Delsarte–Yudin bounds for 66 quaternionic lines on ℍP³ with the logarithmic repulsion −ln r

N = 66 lines in quaternionic 4-space act as classical particles. Unit vectors x and y have the distance r = √(1 − |⟨x,y⟩|²). The energy E sums −ln r over all 2145 pairs, and E₀ is its minimum.

Bounds are rounded outwards (lower ones down, upper ones up). Gaps come from the printed bounds.

With t = |⟨x,y⟩|², a pair has f(t) = −½ ln(1 − t). The zonal polynomials of ℍP³ are P₁ = (4t − 1)/3, P₂ = (15t² − 9t + 1)/7, P₃ = (55t³ − 55t² + 15t − 1)/14, P₄ = (1001t⁴ − 1430t³ + 660t² − 110t + 5)/126, … By the addition theorem, each structure factor S_k = 1 + (1/33) Σ_pairs P_k(t) is a sum of squares. For h = Σ c_k P_k,
E = 2178 c₀ − 33 h(1) + Σ_pairs (f − h) + 33 Σ_(k≥1) c_k S_k,
so E₀ ≥ 2178 c₀ − 33 h(1) if h ≤ f and c₁, c₂, … ≥ 0.

Where should h touch f? The uniform moments are ⟨t^j⟩ = 1/4, 1/12, 1/30, … If S₁ to S_m vanished, a particle's 65 partners would have Σ t^j = 66⟨t^j⟩ − 1 = 31/2, 9/2, 6/5, … up to j = m. Rule m, the Gauss or Radau quadrature for these sums, puts w partners at each root t of a polynomial. As f's derivatives are nonnegative, its Hermite interpolant there is an h ≤ f. Each has c_k ≥ 0, and proves E₀ ≥ 33 Σ w f. The last column is the rule's own 1 + Σ w P_(m+1)(t), which no real configuration can make negative. All entries are calculated from the unrounded t and w.
m | polynomial | t (w) | f(t) | lower bound | S_(m+1)
1 | 130t − 31 | 0.238 (65) | 0.1362 | 292.1 | −1.7
2 | t(31t − 9) | 0 (11.61), 9/31 (53.39) | 0, 0.1715 | 302.105 | 0.42
At m = 3, 95t² − 15t − 3 has a root outside (0, 1). Rule 2 has S₄ = 1.8, S₅ = 0.55, S₆ = 1.2, S₇ = 0.94, S₈ = 1.1, and nothing negative up to k = 14, so by duality those degrees add nothing.

For an explicit h of degree 2, round the nodes to 0, 0.3, 0.3 (doubled where h is tangent). Calculated unrounded and shown to 6 decimals, f's divided differences are
order 0: 0, 0.178337, 0.178337
order 1: 0.594458, 0.714286
order 2: 0.399425
h = 0.594458t + 0.399425t(t − 0.3)
= 0.474631t + 0.399425t²
= 0.151943 + 0.535714 P₁ + 0.186398 P₂.
Here f − h = t(t − 0.3)² f⁽³⁾(ξ)/6 ≥ 0, h(1) = 0.87406 and E₀ ≥ 302.08.

The best of 351 numerical descents has, numerically, 66 inequivalent sites, with t from 0.001 to 0.413. Its verified energy gives 302.105 ≤ E₀ ≤ 302.753. Random positions average 331.96, so the correlation energy (the amount that the upper bound saves) is 29.21. Relative to the correlation energy, the gap is 36% at degree 1 and 2.2% at 2.

Of the remaining gap of 0.648, Σ (f − h) supplies 91.7% (all shares are uncertified, and from unrounded values). Here the trial's pairs are assigned to the relaxed optimum's nearest shell in t:
r | partners, relaxed | partners, trial | share of gap
0.842 | 53.4 | 52.24 | 60.0%
1.000 | 11.6 | 12.76 | 31.7%
The S_k supply 8.3%. Forbidding P_k at degree 2 adds the last column to the relative gap. A 0 means zero within the solvers' tolerance.
k | c_k | relaxed S_k | trial S_k | share of gap | loss
1 | 0.534 | 0 | 4.7×10⁻⁵ | 0.1% | 1000%
2 | 0.183 | 0 | 0.0087 | 8.2% | 34%

No slack term can exceed the gap, so a ground state has every r ≥ 0.23 (by interval bounds on the last f − h; the trial's least is 0.766) and S₁ ≤ 0.648/(33c₁) ≤ 0.037.